Is there a gap in a qubit chain with the move 001 ↔ 100?

Each site of an infinite chain has the states |0⟩, |1⟩, and H = Σhᵢ, where hᵢ acts on 3 consecutive sites as P₁ + P₂, with orthogonal projectors on
P₁: |001⟩ − 2|100⟩
P₂: |111⟩
Bound Δ, the infimum of the positive spectrum over all finite defects and domain walls between zero-energy states.

All bounds are rounded outwards (lower ones down, upper ones up). The percentage width comes from the printed bounds, as does the percentage after “at least”, which is rounded down.

The moves conserve the count N(1). Up to period 3, the repeating patterns on which no term acts are 0, 01 and 011.

Upper bounds. H maps a finite defect in such patterns only to other shapes and positions of it, and any positive level among these is at least Δ (z is the Bloch phase per step, tried at ±1). A search of hundreds of defects for low levels gave this example:
- …000 1 000… only hops, in steps of 2. On it 5H = 5 − 2z − 2z⁻¹. At z = 1 this is 1/5.

On 4 sites, h₁+h₂ splits the strings on which it acts into connected classes:
0001 0100 (and 1 more with this spectrum): [[1,−2], [−2,4]]/5, eigenvalues 0, 1
0011 1001 1100: [[1,−2,0], [−2,5,−2], [0,−2,4]]/5, eigenvalues 0, 3/5, 7/5
0111 (and 1 more with this spectrum): 1
1111: 2

On 5 sites, h₁+h₂+h₃ has these classes:
00001 00100 10000 (and 3 more with this spectrum): [[1,−2,0], [−2,5,−2], [0,−2,4]]/5, eigenvalues 0, 3/5, 7/5
00010 01000: [[1,−2], [−2,4]]/5, eigenvalues 0, 1
00111 10011 11001 11100: [[6,−2,0,0], [−2,5,−2,0], [0,−2,5,−2], [0,0,−2,9]]/5, characteristic polynomial (x − 1)(x − 2)(25x² − 50x + 17), eigenvalues (5 − 2√2)/5, 1, (5 + 2√2)/5, 2
01110 (and 2 more with this spectrum): 1
01111 (and 1 more with this spectrum): 2
11111: 3

A short certificate, checked exactly, is M = 0.31{h₁,h₂} + 0.508{h₂,h₃} + 0.182{h₃,h₄} + 0.633{h₁,h₃} + 0.367{h₂,h₄} + {h₁,h₄} + ΣᵢΣ_P aᵢ(P) Pᵢ ≥ 0, where h = ΣP:
projector | a₁, a₂, a₃, a₄ | 1 − Σa
P₁ | 0.27, 0.25, 0.286, 0.112 | 0.082
P₂ | 0.001, 0.05, 0.49, 0.377 | 0.082
The anticommutators have total weight 1 at each distance up to 3, as in H², and farther terms commute and have products ≥ 0. So the translates of M add up to at most H² − 0.082H, and Δ ≥ 0.082.

Lower bounds. Let εₘ be the least nonzero level of m consecutive terms with open ends. Terms more than 2 apart commute, so their products are ≥ 0, and ‖h‖ ≤ 1. Squaring the block and adding its translates, as Knabe did, then gives Δ ≥ (mεₘ − 2²)/(m − 2), which no length below makes positive. More flexibly, a semidefinite program makes Σᵢⱼhᵢhⱼ/(m − |i − j|) − γΣhᵢ/m + Y⊗1 − 1⊗Y ≥ 0 on the block, where Y acts on the excited states of m − 1 terms, within each class of strings that they connect. Over all translates Y cancels and only distant products are missing, so H² ≥ γH and Δ ≥ γ.
m | largest matrix | εₘ ≥ | in the class of | unknowns in Y | γ | seconds
3 | 4 | 0.4343 | 00111 | 8 | 0.0984 | 0.05
4 | 6 | 0.4343 | 000011 | 29 | 0.181 | 0.1
5 | 10 | 0.3108 | 0000111 | 89 | 0.1980 | 0.2
6 | 15 | 0.3108 | 00000111 | 265 | 0.19956 | 0.5
7 | 21 | 0.2637 | 000000111 | 764 | 0.199991 | 1
8 | 35 | 0.2637 | 0000000111 | – | not run | 0.2
9 | 56 | 0.2412 | 00000000111 | – | not run | 0.3

What mattered at m = 7. Each version of that inequality is limited by a worst block state (uncertified), whose products at distance 0, 1, … add up to about the best γ, in units of its energy. With Y = 0 it has 8, <1, 27, 2, 41, 6, 16% of its energy on successive terms, whereas Y forces equal shares.
version | % of its energy in the leading parts of h | products by distance | γ
Y = 0 | P₁: 81, P₂: 19 | 1.0000, −0.1322, −0.8737, 0.0023, 0.0051, 0.0001, 0.0001 | 0.00170
no products beyond distance 2 | P₁: 94, P₂: 6 | 1.000, −0.077, −0.727 | 0.1962
full | P₁: 100, the rest: <1 | 1.000, −0.003, −0.797, ≈0, 0.0001, ≈0, ≈0 | 0.199991

So 0.199991 ≤ Δ ≤ 1/5, a width of 0.0045% of the upper bound. The level ε₉ exceeds Δ by at least 20%.